Testing second-order perturbation theory for a linear rotor in an axial field

(a) A linear rotor has H = L² + V with V = −6 cos θ + 3 cos²θ, in units of its rotational constant. E₀ is its lowest energy with L_z = 1. Let C be the energy through second order in P = V. First order is too high and the second-order term is negative, which suggests E₀ ≥ C. Prove or refute this.
(b) As in (a), with V = −6 cos θ + 4 cos²θ.

Bounds are rounded outwards (lower ones down, upper ones up), and in the proof C is rounded towards E₀. Gaps and percentages come from the rounded numbers as printed.

(a) Writing ψ = f(θ) sin θ e^(iϕ) turns H into −∇² + V on f, where ∇²f = f″ + 3f′ cot θ, with weight sin³θ, and V gains the constant 2. With c = cos θ ∈ [−1, 1] and the constant 2 included, V = 3c² − 6c + 2.

Without P = 3c² − 6c the state is φ = 1, at energy 2. Averaging over the normalized measure, ⟨cⁿ⁺²⟩/⟨cⁿ⟩ = (n + 1)/(n + 5) and odd moments vanish, so ⟨c²⟩ = 1/5 and ⟨c⁴⟩ = 3/35. Then the first order is ⟨3c² − 6c⟩ = 3/5. The correction gφ solves −∇²g = −3c² + 6c + 3/5, and matching powers gives g = 3c/2 − 3c²/10. The second order is
  ⟨g(P − 3/5)⟩ = ⟨−9c⁴/10 + 63c³/10 − 441c²/50 − 9c/10⟩ = −27/350 − 441/250 = −1611/875
so C = 2 + 3/5 − 1611/875 = 664/875 < 0.7589.

For real W(θ), integrating ‖f′ + Wf‖² by parts gives H = A†A + U, with A = d/dθ + W and U = V + div W − W², where div W = W′ + 3W cot θ. As A†A ≥ 0, E₀ ≥ inf U, and a number lies under U if the difference can be written with no negative term. With W = a sin θ, U = (a² + 3)c² + (4a − 6)c + 2 − a², and inf U is largest near a = 0.832. For W = (3/4) sin θ,
  div W = 3c and W² = 9/16 − 9c²/16
  U = 57c²/16 − 3c + 23/16
  U − 4/5 = 57c²/16 − 3c + 51/80 = (57/16)(c − 8/19)² + 9/1520 ≥ 0
so E₀ ≥ 4/5 = 0.8. That exceeds C, so the claim is true here.

Upper bound. The mean energy of any trial state is at least E₀. Take f = 1 + c, so that f′ = −sin θ. Averaging over the normalized measure, ⟨cⁿ⁺²⟩/⟨cⁿ⟩ = (n + 1)/(n + 5) and odd moments vanish, so ⟨c²⟩ = 1/5 and ⟨c⁴⟩ = 3/35. Then
  norm = ⟨c² + 2c + 1⟩ = 1/5 + 1 = 6/5
  kinetic = ⟨−c² + 1⟩ = −1/5 + 1 = 4/5
  potential = ⟨3c⁴ − 7c² − 2c + 2⟩ = 9/35 − 7/5 + 2 = 6/7
and E₀ ≤ (4/5 + 6/7)/(6/5) = 29/21 < 1.3810.

A more flexible state does better. Take f = 1 + 6c/5 + 2c²/5, so that f′ = (−4c/5 − 6/5) sin θ. With ⟨c⁶⟩ = 1/21 as well,
  norm = ⟨4c⁴/25 + 24c³/25 + 56c²/25 + 12c/5 + 1⟩ = 12/875 + 56/125 + 1 = 1279/875
  kinetic = ⟨−16c⁴/25 − 48c³/25 − 4c²/5 + 48c/25 + 36/25⟩ = −48/875 − 4/25 + 36/25 = 1072/875
  potential = ⟨12c⁶/25 + 48c⁵/25 + 32c⁴/25 − 108c³/25 − 173c²/25 − 6c/5 + 2⟩ = 4/175 + 96/875 − 173/125 + 2 = 131/175
and E₀ ≤ (1072/875 + 131/175)/(1279/875) = 1727/1279 < 1.3503.

So 0.8000 ≤ E₀ ≤ 1.3503, a gap of 13% of the height above the bottom of the well (4.35). Numerically (uncertified) E₀ ≈ 1.34620. On the same scale the lower bound misses it by 13%, and the upper bounds 1.3810 and 1.3503 by 0.80% and 0.094%. C ≈ 0.75886 lies below the numerical E₀ by 14% of that scale.

(b) With c = cos θ ∈ [−1, 1] and the constant 2 included, V = 4c² − 6c + 2.

Without P = 4c² − 6c the state is φ = 1, at energy 2. Averaging over the normalized measure, ⟨cⁿ⁺²⟩/⟨cⁿ⟩ = (n + 1)/(n + 5) and odd moments vanish, so ⟨c²⟩ = 1/5 and ⟨c⁴⟩ = 3/35. Then the first order is ⟨4c² − 6c⟩ = 4/5. The correction gφ solves −∇²g = −4c² + 6c + 4/5, and matching powers gives g = 3c/2 − 2c²/5. The second order is
  ⟨g(P − 4/5)⟩ = ⟨−8c⁴/5 + 42c³/5 − 217c²/25 − 6c/5⟩ = −24/175 − 217/125 = −1639/875
so C = 2 + 4/5 − 1639/875 = 811/875 < 0.927.

With W = a sin θ, U = (a² + 4)c² + (4a − 6)c + 2 − a², and inf U is largest near a = 0.745. For W = (3/4) sin θ,
  div W = 3c and W² = 9/16 − 9c²/16
  U = 73c²/16 − 3c + 23/16
  U − 15/16 = 73c²/16 − 3c + 1/2 = (9/2)(c − 1/3)² + c²/16 ≥ 0
so E₀ ≥ 15/16 > 0.937. That exceeds C, so the claim is true here.

Upper bound. Take f = 1 + c, so that f′ = −sin θ. Averaging over the normalized measure, ⟨cⁿ⁺²⟩/⟨cⁿ⟩ = (n + 1)/(n + 5) and odd moments vanish, so ⟨c²⟩ = 1/5 and ⟨c⁴⟩ = 3/35. Then
  norm = ⟨c² + 2c + 1⟩ = 1/5 + 1 = 6/5
  kinetic = ⟨−c² + 1⟩ = −1/5 + 1 = 4/5
  potential = ⟨4c⁴ + 2c³ − 6c² − 2c + 2⟩ = 12/35 − 6/5 + 2 = 8/7
and E₀ ≤ (4/5 + 8/7)/(6/5) = 34/21 < 1.620.

So 0.937 ≤ E₀ ≤ 1.620, a gap of 18% of the height above the bottom of the well (3.85). Numerically (uncertified) E₀ ≈ 1.6018. On the same scale the lower bound misses it by 17%, and the upper by 0.47%. C ≈ 0.9269 lies below the numerical E₀ by 18% of that scale.